Effective mass along ∇x from the ground state's density, in a body-centred orthorhombic lattice with space group Ima2

In the infinite continuum, H = −∇² + (∇²√ρ)/√ρ has ground state √ρ, where

ρ = 1 − 0.25 C₁ − 0.6 C₂ + 0.25 C₃
C₁ = cos y cos z
C₂ = sin 2z
C₃ = sin x sin y

The coordinates are the phases of the reciprocal basis vectors, in which ∇² = ∂x² + 1.5∂y² + 0.5∂z². For small k along ∇x the lowest band is φ|k|². Bound φ = m/m*, which is also a mean-field condensate's superfluid fraction at this density.

Bounds are rounded outwards (lower ones down, upper ones up). Percentages come from the printed numbers.

For periodic u, the state √ρ exp(iκ(x + u)) has energy κ²J, where J = ⟨ρ|∇(x + u)|²⟩ is a mean over the cell. The best u is exact to order κ², so φ = min J. Subdividing the cell proves 0.09 ≤ ρ ≤ 1.91, so φ ≥ 0.09. By Cauchy–Schwarz, any conserved current also gives a lower bound. A uniform one gives φ ≥ 1/⟨1/ρ⟩ ≥ 0.71, and straight streamlines (Leggett) the mean of each line's harmonic mean, φ ≥ 0.97. At fixed x, ρ averages to 1, so no u(x) improves on φ ≤ 1.

Any u has a residual r = ∇·ρ∇(x + u), and correcting it would lower J by exactly ⟨r (−∇·ρ∇)⁻¹ r⟩. Replacing ρ there by its extremes puts the minimum between J − R/0.09 and J − R/1.91, where R = ⟨r (−∇²)⁻¹ r⟩. These five waves are needed, with −∇²f = tf:

wave | t | mean square
f₁ = cos x sin y | 2.5 | 1/4
f₂ = sin 2x | 4 | 1/2
f₃ = cos x sin y sin 2z | 4.5 | 1/8
f₄ = cos x sin 2y cos z | 7.5 | 1/8
f₅ = sin 2x cos 2y | 10 | 1/4

∇x·∇C₁ = 0, ∇x·∇C₂ = 0 and ∇x·∇C₃ = f₁. So u = 0 has r = 0.25 f₁ and R = 0.25²×(1/4)/2.5 ≈ 0.006250, giving 0.9305 ≤ φ ≤ 0.9968, which gains nothing from below. Next vary u in f₁.

−∇·(C₁∇f₁) = 2 f₄
−∇·(C₂∇f₁) = (5/2) f₃
−∇·(C₃∇f₁) = (1/2) f₂ − (5/4) f₅

With coefficient c₁, J = 1 − 0.125 c₁ + 0.625 c₁². Near its minimum, u = 0.1 f₁ has J ≈ 0.99375 and
r = −0.0125 f₂ + 0.15 f₃ + 0.05 f₄ + 0.03125 f₅.
Then R ≈ 0.000711 (88% from f₃, 5.9% from f₄, 3.4% from f₅ and the rest from f₂), so 0.9858 ≤ φ ≤ 0.9934. The best u has the symmetry of ∇x·∇ρ, and all such waves up to a cutoff give:

symmetrized waves in u | J ≤ | φ ≥ | φ ≤ | width/(1 − φ) | time
1 with t ≤ 2.5 | 0.9938 | 0.9858 | 0.9934 | 105% | 0.9 ms
4 with t ≤ 4.5 | 0.9931 | 0.9911 | 0.9930 | 26% | 0.8 ms
10 with t ≤ 7.5 | 0.9930 | 0.9916 | 0.9929 | 18% | 0.8 ms
22 with t ≤ 12 | 0.99280 | 0.99256 | 0.99279 | 3.2% | 0.8 ms
55 with t ≤ 22 | 0.992768 | 0.992714 | 0.992766 | 0.72% | 1 ms
123 with t ≤ 38 | 0.992761 | 0.992748 | 0.992761 | 0.18% | 3 ms
271 with t ≤ 62.5 | 0.9927592 | 0.9927573 | 0.9927591 | 0.025% | 7 ms
529 with t ≤ 96.5 | 0.99275888 | 0.99275859 | 0.99275887 | 0.0039% | 19 ms

So 1.00729394 ≤ m*/m ≤ 1.00729424. Second order in ρ − 1 gives 1 − 0.006250, which is provably too high, by about 14% of 1 − φ. Along ∇y, φ lies in [0.97557, 0.97558], so that direction is heavier. Along ∇z, φ lies in [0.78759, 0.78765], so that direction is heavier.

Changing the modulation gives:

ρ | second order | certified φ
1 − 0.125 C₁ − 0.3 C₂ + 0.125 C₃ | 0.99844 | [0.99839, 0.99840]
1 − 0.6 C₂ + 0.25 C₃ | 0.99375 | [0.99286, 0.99287]
1 − 0.25 C₁ + 0.25 C₃ | 0.99375 | [0.99366, 0.99367]
1 − 0.25 C₁ − 0.6 C₂ | 1 | 1